Casimir bounds for a Heisenberg magnet on an infinite decorated chain of five sites per cell

Site i has spin sᵢ and spin vector Sᵢ (ħ = 1). H is the sum of h over all shifts of the site numbers by multiples of 5. Enclose the ground-state energy per cell, e₀, for
  (a) h = S₁·S₂ + S₁·S₆ + S₂·S₃ + 2S₃·S₄ + 2S₃·S₅ + S₅·S₆ + S₅·S₈, with spin 1/2 on sites 1 and 2; 1 on sites 3, 4 and 5
  (b) h = 3S₁·S₂ + 2S₁·S₆ + 2S₂·S₃ + 4S₃·S₄ + 4S₃·S₅ + 3S₅·S₆ + 4S₅·S₈, with spin 3/2 on site 1; 2 on site 2; 1 on sites 3, 4 and 5
  (c) h = S₁·S₂ + S₁·S₆ + S₂·S₃ + S₃·S₄ + S₃·S₅ + S₅·S₆ + S₅·S₈, with all spins 1/2
  (d) h = S₁·S₂ + 2S₁·S₆ + 2S₂·S₃ + S₃·S₄ + 2S₃·S₅ + S₅·S₆ + S₅·S₈, with spin 5/2 on sites 1 and 2; 1/2 on sites 3, 4 and 5

Bounds are rounded outwards (lower ones down, upper ones up). Percentages come from the rounded numbers as printed.

(a) Giving each term its own lowest eigenvalue, e₀ ≥ −27/2. Larger blocks can do better, and the addition of angular momenta solves some of them. Translates of a term count as the same term.

If the spins of two groups of sites add up to p ≥ q, the scalar product of their spin vectors is at least −q(p + 1). Allowing stars (a site with some of its neighbours), write h as the sum of the left sides in
  (1/2)S₆·(S₅ + S₇) ≥ −(1/2)·(1/2)·(5/2) = −5/8
  (1/2)S₆·(S₁ + S₅ + S₇ + S₁₁) ≥ −(1/2)·(1/2)·(7/2) = −7/8
  S₃·(S₄ + S₅) ≥ −1·3 = −3
  S₈·(S₅ + S₇ + S₉ + S₁₀) ≥ −1·(9/2) = −9/2
The shared terms add up: 1/2 + 1/2 = 1 for S₅·S₆, S₁·S₂; (1/2)·2 = 1 for S₁·S₆; 1 + 1 = 2 for S₃·S₄, S₃·S₅. So e₀ ≥ −9. Allowing bipartite blocks (two groups with every bond between them) gains nothing.

For an upper bound, take the state, repeated every five sites, with
  S₂ + S₄ + S₅ (spin 5/2) and S₃ + S₆ (spin 3/2) coupled to spin 1 up, with scalar product −21/4 and ⟨S₂ᶻ⟩ = 7/20, ⟨S₃ᶻ⟩ = −1/2, ⟨S₄ᶻ⟩ = ⟨S₅ᶻ⟩ = 7/10, ⟨S₆ᶻ⟩ = −1/4
In a group of sites at its largest spin p, Sᵢ acts as sᵢ/p times the group's spin, and an inner bond gives sᵢsⱼ. The moments follow from a rule: if spins p and q are coupled to total spin S with Sᶻ = S, the first has the mean z component [S(S+1) + p(p+1) − q(q+1)]/(2S + 2). A bond between separate factors of the state gives ⟨Sᵢᶻ⟩⟨Sⱼᶻ⟩. This gives ⟨h⟩ = (−1/4)·(7/20) + (−1/4)·(−1/4) − 7/10 + 2·(−7/5) + 2·(−7/5) − 7/10 + (7/10)·(−1/2) = −59/8 = −7.375.

Hence −9 ≤ e₀ ≤ −7.375, a gap of 22% of the trial energy's depth below the spectrum's mean (at 0).

(b) Term by term, e₀ ≥ −117/2.

Allowing stars, write h as the sum of the left sides in
  2S₆·(S₅ + S₇) ≥ −2·(3/2)·4 = −12
  S₆·(S₁ + S₅ + S₇ + S₁₁) ≥ −(3/2)·7 = −21/2
  2S₈·(S₅ + S₉ + S₁₀) ≥ −2·1·4 = −8
  2S₈·(S₅ + S₇ + S₉ + S₁₀) ≥ −2·1·6 = −12
Here 2 + 1 = 3 for S₅·S₆, S₁·S₂; 1·2 = 2 for S₁·S₆; 2 + 2 = 4 for S₅·S₈, S₃·S₄, S₃·S₅. So e₀ ≥ −85/2 = −42.5. Allowing bipartite blocks gains nothing.

For an upper bound, take the state, repeated every five sites, with
  S₅ + S₇ + S₉ (spin 4) and S₆ + S₈ (spin 5/2) coupled to spin 3/2 up, with scalar product −25/2 and ⟨S₅ᶻ⟩ = ⟨S₉ᶻ⟩ = 3/4, ⟨S₆ᶻ⟩ = −9/10, ⟨S₇ᶻ⟩ = 3/2, ⟨S₈ᶻ⟩ = −3/5
This gives ⟨h⟩ = 3·(−15/4) + 2·(−9/10)·(−9/10) + 2·(−5/2) + 4·(−5/4) + 4·(−3/5)·(3/4) + 3·(−15/8) + 4·(−5/4) = −32.055.

Hence −42.5 ≤ e₀ ≤ −32.055, a gap of 33% of the trial energy's depth below the spectrum's mean (at 0).

(c) Term by term, e₀ ≥ −21/4.

Allowing stars, write h as the sum of the left sides in
  (1/2)S₆·(S₅ + S₇) ≥ −(1/2)·(1/2)·2 = −1/2
  (1/2)S₆·(S₁ + S₅ + S₇ + S₁₁) ≥ −(1/2)·(1/2)·3 = −3/4
  S₈·(S₅ + S₇ + S₉ + S₁₀) ≥ −(1/2)·3 = −3/2
Here 1/2 + 1/2 = 1 for S₅·S₆, S₁·S₂; (1/2)·2 = 1 for S₁·S₆. So e₀ ≥ −11/4 = −2.75. Allowing bipartite blocks gains nothing.

For an upper bound, take the state, repeated every five sites, with
  S₅ + S₇ + S₉ (spin 3/2) and S₆ + S₈ (spin 1) coupled to spin 1/2 up, with scalar product −5/2 and ⟨S₅ᶻ⟩ = ⟨S₇ᶻ⟩ = ⟨S₉ᶻ⟩ = 5/18, ⟨S₆ᶻ⟩ = ⟨S₈ᶻ⟩ = −1/6
This gives ⟨h⟩ = −5/12 + (−1/6)·(−1/6) − 5/12 − 5/12 + (−1/6)·(5/18) − 5/12 − 5/12 = −227/108 ≤ −2.1018.

Hence −2.75 ≤ e₀ ≤ −2.1018, a gap of 31% of the trial energy's depth below the spectrum's mean (at 0).

(d) Term by term, e₀ ≥ −69/2.

Allowing stars, write h as the sum of the left sides in
  S₆·(S₁ + S₅ + S₇ + S₁₁) ≥ −(5/2)·9 = −45/2
  S₃·(S₂ + S₅) ≥ −(1/2)·4 = −2
  S₈·(S₅ + S₇ + S₉ + S₁₀) ≥ −(1/2)·5 = −5/2
Here 1·2 = 2 for S₁·S₆; 1 + 1 = 2 for S₂·S₃, S₃·S₅. So e₀ ≥ −27. Allowing bipartite blocks gains nothing.

For an upper bound, take the state, repeated every ten sites, with
  S₂ + S₄ (spin 3) and S₃ coupled to spin 5/2 down, with scalar product −2 and ⟨S₂ᶻ⟩ = −50/21, ⟨S₃ᶻ⟩ = 5/14, ⟨S₄ᶻ⟩ = −10/21
  S₇ + S₉ (spin 3) and S₈ coupled to spin 5/2 up, with scalar product −2 and ⟨S₇ᶻ⟩ = 50/21, ⟨S₈ᶻ⟩ = −5/14, ⟨S₉ᶻ⟩ = 10/21
  S₁ᶻ = 5/2, S₁₀ᶻ = −1/2, S₅ᶻ = 1/2, S₆ᶻ = −5/2
Two cells give e₀ ≤ [(5/2)·(−50/21) + 2·(5/2)·(−5/2) + 2·(−5/3) − 1/3 + 2·(5/14)·(1/2) + (1/2)·(−5/2) + (1/2)·(−5/14) + (−5/2)·(50/21) + 2·(−5/2)·(5/2) + 2·(−5/3) − 1/3 + 2·(−5/14)·(−1/2) + (−1/2)·(5/2) + (−1/2)·(5/14)]/2 = −487/21 ≤ −23.1904.

Hence −27 ≤ e₀ ≤ −23.1904, a gap of 16% of the trial energy's depth below the spectrum's mean (at 0).